Handy–Bessis bounds for a superconducting island with Josephson energy −20 cos φ + 1.2 cos 2φ − 6 cos 3φ

A superconducting island has H = 4n² + V in units of its charging energy e²/2C, with V = −20 cos φ + 1.2 cos 2φ − 6 cos 3φ. The phase φ has period 2π, and n = −i d/dφ counts Cooper pairs, with no cut-off. V has a local minimum of −24.8 at φ = 0; a local maximum of 27.2 at φ = π. Bound the lowest level, E₀.

Bounds, including derived ones, are rounded outwards (lower ones down, upper ones up). Widths come from the printed numbers.

The lowest state has no node, so cₜ = ∫ψ cos tφ dφ are the moments of a positive measure. For a test function h, (H − E)h = R with
  R = −4h″ + (−20 cos φ + 1.2 cos 2φ − 6 cos 3φ − E)h.
At E = E₀, ∫Rψ dφ = 0. Taking h = cos tφ gives
  −3cₜ₊₃ + 0.6cₜ₊₂ − 10cₜ₊₁ + [4t² − E]cₜ − 10cₜ₋₁ + 0.6cₜ₋₂ − 3cₜ₋₃ = 0
With c₀ = 1, in terms of E, c₁ and c₂,
  c₃ = (−5E − 100c₁ + 6c₂)/30
  c₄ = (−500 − 5E + 130c₁ − 50Ec₁ − 644c₂)/150
  c₅ = (−1050 + 1235E + 15640c₁ − 150Ec₁ + 8568c₂ − 750Ec₂)/2250
  c₆ = (112700 − 20015E + 625E² − 464610c₁ + 24850Ec₁ + 159068c₂ − 1500Ec₂)/11250
  c₇ = (−11399400 − 207545E + 3750E² − 477580c₁ − 1136700Ec₁ + 18750E²c₁ − 17199546c₂ + 424500Ec₂)/168750

Their Toeplitz matrix must be positive. Where that fails, some h has R > 0, which the integral above forbids at E₀. At E = −18,
  h = 8 + 3 cos 2φ + cos 3φ
  h″ = −12 cos 2φ − 9 cos 3φ
  R = 142.8 − 198.4 cos φ + 101.6 cos 2φ − 24 cos 3φ − 8.2 cos 4φ − 8.4 cos 5φ − 3 cos 6φ
R is positive, with minimum 2.4 at φ = 0. As h > 0 too, the local energy E + R/h exceeds E, and E₀ > −18 (Barta).
At E = −15,
  h = 421 + 593 cos φ + 273 cos 2φ + 100 cos 3φ + 35 cos 4φ + 10 cos 5φ + 2 cos 6φ + cos 7φ
  h″ = −593 cos φ − 1092 cos 2φ − 900 cos 3φ − 560 cos 4φ − 250 cos 5φ − 72 cos 6φ − 49 cos 7φ
  R = 248.8 − 391.2 cos φ + 250.2 cos 2φ − 150.2 cos 3φ + 48 cos 4φ + 21.6 cos 5φ − 71 cos 6φ + 92 cos 7φ − 38.8 cos 8φ − 5.4 cos 9φ − 3 cos 10φ
R is positive, with minimum 1.0 at φ = 0. Also h > 0, so E₀ > −15.
At E = −10,
  h = 2 − 7 cos φ − cos 3φ
  h″ = 7 cos φ + 9 cos 3φ
  R = 93 − 142.8 cos φ + 103.4 cos 2φ − 62.2 cos 3φ + 31 cos 4φ − 0.6 cos 5φ + 3 cos 6φ
R is positive, with minimum 1.7 at φ ≈ ±0.620. Here h changes sign at φ ≈ ±1.13. Kept only where h < 0, so that hR < 0, the test function is a trial state of energy below E, so E₀ < −10.
At E = −14.94,
  h = −405.6 − 608 cos φ − 270 cos 2φ − 101 cos 3φ − 35 cos 4φ − 10 cos 5φ − 2 cos 6φ − cos 7φ
  h″ = 608 cos φ + 1080 cos 2φ + 909 cos 3φ + 560 cos 4φ + 250 cos 5φ + 72 cos 6φ + 49 cos 7φ
  R = 161.336 − 213.92 cos φ + 82.48 cos 2φ − 26.14 cos 3φ + 10.9 cos 4φ − 30.6 cos 5φ + 74.12 cos 6φ − 91.94 cos 7φ + 38.8 cos 8φ + 5.4 cos 9φ + 3 cos 10φ
R is positive, with minimum 3.2 at φ ≈ ±0.265. Here h changes sign at φ ≈ ±2.73, so E₀ < −14.94.
The table has the best bounds found as more moments are used, each with an exactly checked h. Diagonalization guides the search for E. The interval's width is relative to the first excitation energy, E₁ − E₀ ≈ 14.6.

moments up to | largest parity block | E₀ | width | seconds
harmonic 4 | 3 | [−23.0, −0.9] | 1.5 | 0.04
harmonic 6 | 4 | [−17.1, −11.8] | 0.36 | 0.04
harmonic 8 | 5 | [−15.26, −14.68] | 0.040 | 0.05
harmonic 10 | 6 | [−14.992, −14.949] | 0.0029 | 0.06
harmonic 12 | 7 | [−14.9716, −14.9692] | 1.6×10⁻⁴ | 0.06
harmonic 14 | 8 | [−14.970441, −14.970354] | 6.0×10⁻⁶ | 0.08
harmonic 16 | 9 | [−14.9703985, −14.9703957] | 1.9×10⁻⁷ | 0.09

E₀ is concave in the coefficient of cos 2φ in V, with slope ⟨cos 2φ⟩. The same method gives E₀ ≥ −15.213346 at 0.8 and E₀ ≥ −14.73006 at 1.6. The chords to E₀ ≤ −14.9703957 at 1.2 put ⟨cos 2φ⟩ in [0.6008, 0.6074], and diagonalization gives 0.6042.

Let E* be the lowest level for V = −20 cos φ + 1.2 cos 2φ − 3 cos 3φ. With test functions h,
  R = −4h″ + (−20 cos φ + 1.2 cos 2φ − 3 cos 3φ − E)h
  −1.5cₜ₊₃ + 0.6cₜ₊₂ − 10cₜ₊₁ + [4t² − E]cₜ − 10cₜ₋₁ + 0.6cₜ₋₂ − 1.5cₜ₋₃ = 0
  c₃ = (−5E − 100c₁ + 6c₂)/15
  c₄ = (−500 − 10E + 30c₁ − 50Ec₁ − 563c₂)/75
  c₅ = (−2550 + 2440E + 41555c₁ − 300Ec₁ + 5622c₂ − 750Ec₂)/1125
At E = −14.2,
  h = 74.4 + 87 cos φ + 40 cos 2φ + 10 cos 3φ + 3 cos 4φ + cos 5φ
  h″ = −87 cos φ − 160 cos 2φ − 90 cos 3φ − 48 cos 4φ − 25 cos 5φ
  R = 195.48 − 310.9 cos φ + 197.08 cos 2φ − 98.4 cos 3φ + 18.1 cos 4φ + 30.2 cos 5φ − 23.2 cos 6φ − 3.9 cos 7φ − 1.5 cos 8φ
R is positive, with minimum 1.3 at φ ≈ ±0.811. Also h > 0, so E* > −14.2.
At E = −13.9,
  h = −52 − 84 cos φ − 30 cos 2φ − 10 cos 3φ − 2 cos 4φ − cos 5φ
  h″ = 84 cos φ + 120 cos 2φ + 90 cos 3φ + 32 cos 4φ + 25 cos 5φ
  R = 114.2 − 172 cos φ + 106.9 cos 2φ − 74 cos 3φ + 62.2 cos 4φ − 54.9 cos 5φ + 23.8 cos 6φ + 2.4 cos 7φ + 1.5 cos 8φ
R is positive, with minimum 2.6 at φ ≈ ±0.348. Here h changes sign at φ ≈ ±2.26, so E* < −13.9.
Moments up to harmonic 16 put E* in [−14.0445439, −14.0445437], and E* − E₀ in [0.9258518, 0.9258548].